Casimir inequalities for a spin-½ Heisenberg strip with three sites, one triangle and one square per cell

Each cell n ∈ ℤ has spins aₙ, bₙ and cₙ of length ½ (ħ = 1), and

H = Σₙ [aₙ·bₙ + aₙ·cₙ + aₙ·aₙ₊₁ + bₙ·cₙ + cₙ·aₙ₊₂].

Bound the ground-state energy per cell, e, in exact rationals by adding angular momenta.

Bounds and percentage ranges are rounded outwards (lower ends down, upper ends up), but a fraction's decimal after ≈ is rounded to the nearest. The gap and percentages come from the printed bounds.

Averaged over n, let x = ⟨aₙ·bₙ⟩, y = ⟨aₙ·cₙ⟩, z = ⟨aₙ·aₙ₊₁⟩, u = ⟨bₙ·cₙ⟩ and v = ⟨cₙ·aₙ₊₂⟩, so that e = x + y + z + u + v. A block here is two groups of spins, with one coupling inside each and one between them. The pairs in a group of total length A add up to [A(A + 1) − Σs(s + 1)]/2, and groups of lengths A ≥ B have a scalar product in [−B(A + 1), AB]. A block's lowest level is a linear inequality on the means, and a linear program combines these.

Single bonds give x ≥ −3/4, y ≥ −3/4, z ≥ −3/4, u ≥ −3/4 and v ≥ −3/4, so e ≥ −3/4 − 3/4 − 3/4 − 3/4 − 3/4 = −15/4 = −3.75.

Blocks of three spins:
- (a₁ + b₁ + c₁)² ≥ 3/4 (spin ½ or more) puts its three pairs' sum at or above (3/4 − 3×3/4)/2, so x + y + u ≥ −3/4 (the last optimum had −9/4).
- a₃·(c₁ + a₂) ≥ −½×(1 + 1), so z + v ≥ −1 (was −3/2).
Then e = (x + y + u) + (z + v) ≥ −3/4 − 1 = −7/4 = −1.75. An optimal point is x = −1/4, y = −1/4, z = −1/4, u = −1/4, v = −3/4. Such blocks of four, five or six gain nothing in x, y, z, u and v alone.

Bring in the uncoupled p = ⟨bₙ·aₙ₊₂⟩ and q = ⟨aₙ·aₙ₊₂⟩, which must cancel in the end:
- With a₁ + b₁ + a₃ of length ½ or 3/2, 3 c₁·(a₁ + b₁ + a₃) + a₁·b₁ + a₁·a₃ + b₁·a₃ is at least −9/4 − 3/4 = −3 or −15/4 + 3/4 = −3, so x + 3y + 3u + 3v + p + q ≥ −3.
- a₃·(c₁ + a₂ + b₃ + a₄) ≥ −½×(2 + 1), so x + 2z + v ≥ −3/2.
- With a₁ + b₁ of length 0 or 1, −2 a₃·(a₁ + b₁) + a₁·b₁ is at least 0 − 3/4 = −3/4 or −1 + 1/4 = −3/4, so x − 2p − 2q ≥ −3/4.
- a₃·(c₁ + a₂ + a₄) ≥ −½×(3/2 + 1), so 2z + v ≥ −5/4.
Then e = (1/2)(x + y + u) + (1/6)(x + 3y + 3u + 3v + p + q) + (1/4)(x + 2z + v) + (1/12)(x − 2p − 2q) + (1/4)(2z + v) ≥ −3/8 − 1/2 − 3/8 − 1/16 − 5/16 = −13/8 = −1.625. An optimal point is x = −1/4, y = −1/4, z = −3/8, u = −1/4, v = −1/2, p = 1/4, q = 0.

All two-group blocks of up to six among nine consecutive spins (ordered a₁, b₁, c₁, a₂, …), with 24 unknowns, give e ≥ −1.5225 from 18 inequalities, a separate certificate that is not printed. The uncoupled p and q were picked with hindsight, by trying subsets of the means in this program's certificate.

From above, take products of blocks in which two groups at full length are coupled to their least total spin. The projection theorem gives the moments, and a bond between blocks has their product. Periods of 1, 2 and 3 cells were searched.
- Single spins, repeated every two cells: point a₁, c₂ up and b₁, c₁, a₂, b₂ down. Then x = (−1/4 + 1/4)/2 = 0, y = −1/4, z = −1/4, u = (1/4 − 1/4)/2 = 0 and v = −1/4, so e ≤ −3/4 = −0.75.
- Pairs, repeated every two cells: couple a₁ with a₂ to a singlet, so that ⟨a₁·a₂⟩ = −3/4; likewise b₁ with c₁; likewise b₂ with c₂. Then x = 0, y = 0, z = (−3/4 + 0)/2 = −3/8, u = −3/4 and v = 0, so e ≤ −9/8 = −1.125.
- Up to five spins, repeated every three cells: couple a₁ + a₃ (spin 1) with c₁ + a₂ (spin 1) to a singlet, so that, for example, ⟨a₁·c₁⟩ = −1/2; couple b₂ with c₂ to a singlet, so that ⟨b₂·c₂⟩ = −3/4; likewise b₃ with c₃; point b₁ up. Then x = 0, y = (−1/2 + 2×0)/3 = −1/6, z = (−2×1/2 + 0)/3 = −1/3, u = (0 − 2×3/4)/3 = −1/2 and v = (−1/2 + 2×0)/3 = −1/6, so e ≤ −7/6 ≈ −1.1667.

Numerically, locally translation-invariant density matrices on 11 spins certify e ≥ −1.371 (1 s for the best cluster tried), and a matrix-product state of bond dimension 32 certifies e ≤ −1.337 (1 s). The gap between the rational bounds −1.5225 (from all two-group blocks) and −7/6 is 0.356, about 27% of |e| ≈ 1.337. By the numerical bounds, the rational lower bound's own error is 42 to 53% of that gap.

The matrix-product state has x = −0.045, y = −0.114, z = −0.315, u = −0.507, v = −0.356, p = 0.165 and q = 0.116 (uncertified). Its excess over −13/8 is the sum of each inequality's slack times its multiplier:

inequality | slack | multiplier | product
x + y + u ≥ −3/4 | 0.084 | 1/2 | 0.042
x + 3y + 3u + 3v + p + q ≥ −3 | 0.305 | 1/6 | 0.051
x + 2z + v ≥ −3/2 | 0.469 | 1/4 | 0.117
x − 2p − 2q ≥ −3/4 | 0.143 | 1/12 | 0.012
2z + v ≥ −5/4 | 0.264 | 1/4 | 0.066

These products, from the rounded means, add up to 0.288.

With coupling J on the v bonds, e = x + y + z + u + Jv. Keep to coupled pairs. Other blocks then matter too:
- a₂·(a₁ + a₃) ≥ −½×(1 + 1), so z ≥ −1/2.

J | optimal x, y, z, u, v | e ≥
0 to 1/2 | −1/4, 1/4, −1/2, −3/4, −1/4 | −5/4 − (1/4)J
1/2 to 4 | −1/4, −1/4, −1/4, −1/4, −3/4 | −1 − (3/4)J